Local-energy lower bounds in the S sector of charges −3, −1, +5 with masses 3, 1, 1

Particles 1, 2 and 3 have charges −3, −1, +5 and masses 3, 1, 1, and move in continuous space. With ħ = 1,
H = p₁²/6 + p₂²/2 + p₃²/2 − 15/r₁ − 5/r₂ + 3/r₁₂,
where r₁ and r₂ are measured from particle 3 and p₃ = −p₁ − p₂.
The S sector has L = 0 and even parity. Its continuum starts at E∞ = −84.375, the 1s energy of the pair (1, 3), whose reduced mass is 0.75. Bound the bottom E₁ of its spectrum from below without knowing any higher level, with gaps relative to the binding energy B = E∞ − E₁.

Bounds and the final range are rounded outwards (lower ends down, upper ends up). Gaps come from the printed numbers.

Barta's inequality. Take φ = exp(−S), which needn't be normalizable. Writing ψ = φf gives ⟨H⟩ = ∫ |φ|² Σᵢ|∇ᵢf|²/(2mᵢ) + ⟨Hφ/φ⟩, so E₁ is at least the infimum of the local energy Hφ/φ = V + Σᵢ(ΔᵢS − |∇ᵢS|²)/(2mᵢ). The poles of the potential V cancel if S's slope in each distance is exactly that pair's reduced mass times its attraction, here 0.75 × 15, 0.5 × 5 and −0.75 × 3. That gives S₀ = 11.25r₁ + 2.5r₂ − 2.25r₁₂ and, with θᵢ the angle at particle i,
Hφ/φ = −94 + 8.4375 cos θ₁ + 5.625 cos θ₂ − 28.125 cos θ₃.
This is least on a straight line, since a stationary triangle would need all three cosines' coefficients to share a strict sign. With particle 1, 2 or 3 in the middle it is −124.9375, −119.3125 or −51.8125, so E₁ ≥ −124.9375. Dropping the repulsion and p₃² gives −350, which is worse. From above, 111 Hylleraas terms give E₁ ≤ −85.9396, which sets the scale B ≈ 1.565.

Cubic corrections. Take S = S₀ + P/(ℓ² + r₁² + r₂²) with ℓ = 0.3, where the cubic P leaves those slopes unchanged wherever two particles meet. Hφ/φ is concave in P, so the best P solves a convex problem. Its terms were dropped one at a time, always the one least missed on a sample of triangles. The table admits them in the reverse order, and gives the best bound so far:
term added | E₁ ≥ | gap/B
r₁₂² | −124.9375 | 25
r₂(r₁² − r₁₂²) | −119.4 | 21
r₁³ | −106.6 | 13
[r₁r₂(r₁ + r₂ − r₁₂) + r₁₂(r₁² + r₂²)/2] | −102.5 | 11
r₂³ | −102.2 | 10
r₁₂³ | −101.6 | 10
r₁(r₂² − r₁₂²) | −95.65 | 6.2
r₁² | −94.81 | 5.7
r₂² | −93.55 | 4.9
r₁₂(r₁² − r₂²) | −93.54 | 4.9
With all the terms, ℓ = 0.1 gives −97.2, ℓ = 0.6 gives −97.4 and ℓ = 2 gives −112.1.

Certificates. Clearing denominators turns Hφ/φ − E into a polynomial of degree 11, and its Bernstein coefficients are checked to be nonnegative on boxes of size and shape that cover all triangles, however large. With P's coefficients rounded, which can cost a little,
P = 0.81r₁₂² − r₁³ − 0.87r₂(r₁² − r₁₂²) proves E₁ ≥ −106.7;
P = 0.67r₁₂² − 2.9r₁³ − 0.13r₂³ − 0.99r₂(r₁² − r₁₂²) + 0.55[r₁r₂(r₁ + r₂ − r₁₂) + r₁₂(r₁² + r₂²)/2] proves E₁ ≥ −102.2;
P = 0.43r₁² + 0.17r₂² + 0.6r₁₂² − 3.9r₁³ − 1.6r₂³ − 1.4r₁₂³ − 2r₁(r₂² − r₁₂²) − 2.8r₂(r₁² − r₁₂²) + 3.3[r₁r₂(r₁ + r₂ − r₁₂) + r₁₂(r₁² + r₂²)/2] proves E₁ ≥ −93.71. On a few triangles, the local energy of S₀ compares as follows with that for the last P, whose three parts use the unrounded slopes:
r₁, r₂, r₁₂ | Hφ/φ for S₀ | S's three slopes | V | terms linear in S | quadratic term | Hφ/φ
0.1, 0.2, 0.2 | −94.0 | 11.2, 2.33, 0.554 | −160.0 | 168.3 | −96.9 | −88.6
0.1, 0.5, 0.4 | −124.9 | 11.2, 0.724, 1.61 | −152.50 | 156.85 | −89.70 | −85.35
0.1, 0.5, 0.6 | −51.8 | 11.2, 0.793, 1.73 | −155.0 | 148.5 | −84.7 | −91.2
0.2, 0.1, 0.1 | −119.3 | 9.67, 2.84, −0.604 | −95.0 | 114.4 | −97.9 | −78.5
0.2, 1, 1 | −90.5 | 11.0, 0.255, 1.69 | −77.0 | 73.7 | −84.4 | −87.7
0.3, 0.4, 0.5 | −84.4 | 9.04, 1.80, 1.53 | −56.500 | 41.153 | −64.218 | −79.565
0.5, 0.2, 0.4 | −106.2 | 7.10, 3.38, 0.920 | −47.5 | 57.4 | −62.3 | −52.4
0.6, 0.8, 1 | −84.4 | 8.32, 1.79, 1.37 | −28.25 | 17.84 | −54.85 | −65.26

What holds the cubic bound down at ℓ = 0.3. The dual optimum (uncertified) is a distribution over the triangles where Hφ/φ is least. Each row merges nearby triangles and shows the heaviest:
weight | r₁, r₂, r₁₂
53% | 0.128, 0.429, 0.479
16% | 0.110, 0.110, ≈ 0 (flat)
12% | infinitely large, as 1.00 : 1.00 : ≈ 0 (flat)
9% | infinitely large, as ≈ 0 : 1.00 : 1.00 (flat)
5% | ≈ 0, 0.301, 0.301 (flat)
4% | 0.062, 0.251, 0.189 (flat)
1% | all others

Higher degrees. Take S = S₀ + P/(ℓ² + r₁² + r₂²)ⁿ, with P of degree 2n + 1 and ℓ from a coarse scan:
n | coefficients | ℓ | E₁ ≥ | gap/B | seconds
1 | 10 | 0.3 | −93.54 | 4.9 | 2
2 | 40 | 0.2 | −86.444 | 0.32 | 10
3 | 98 | 0.1 | −86.0245 | 0.054 | 100
So −86.0245 ≤ E₁ ≤ −85.9396. The binding energy lies between 1.5646 and 1.6495.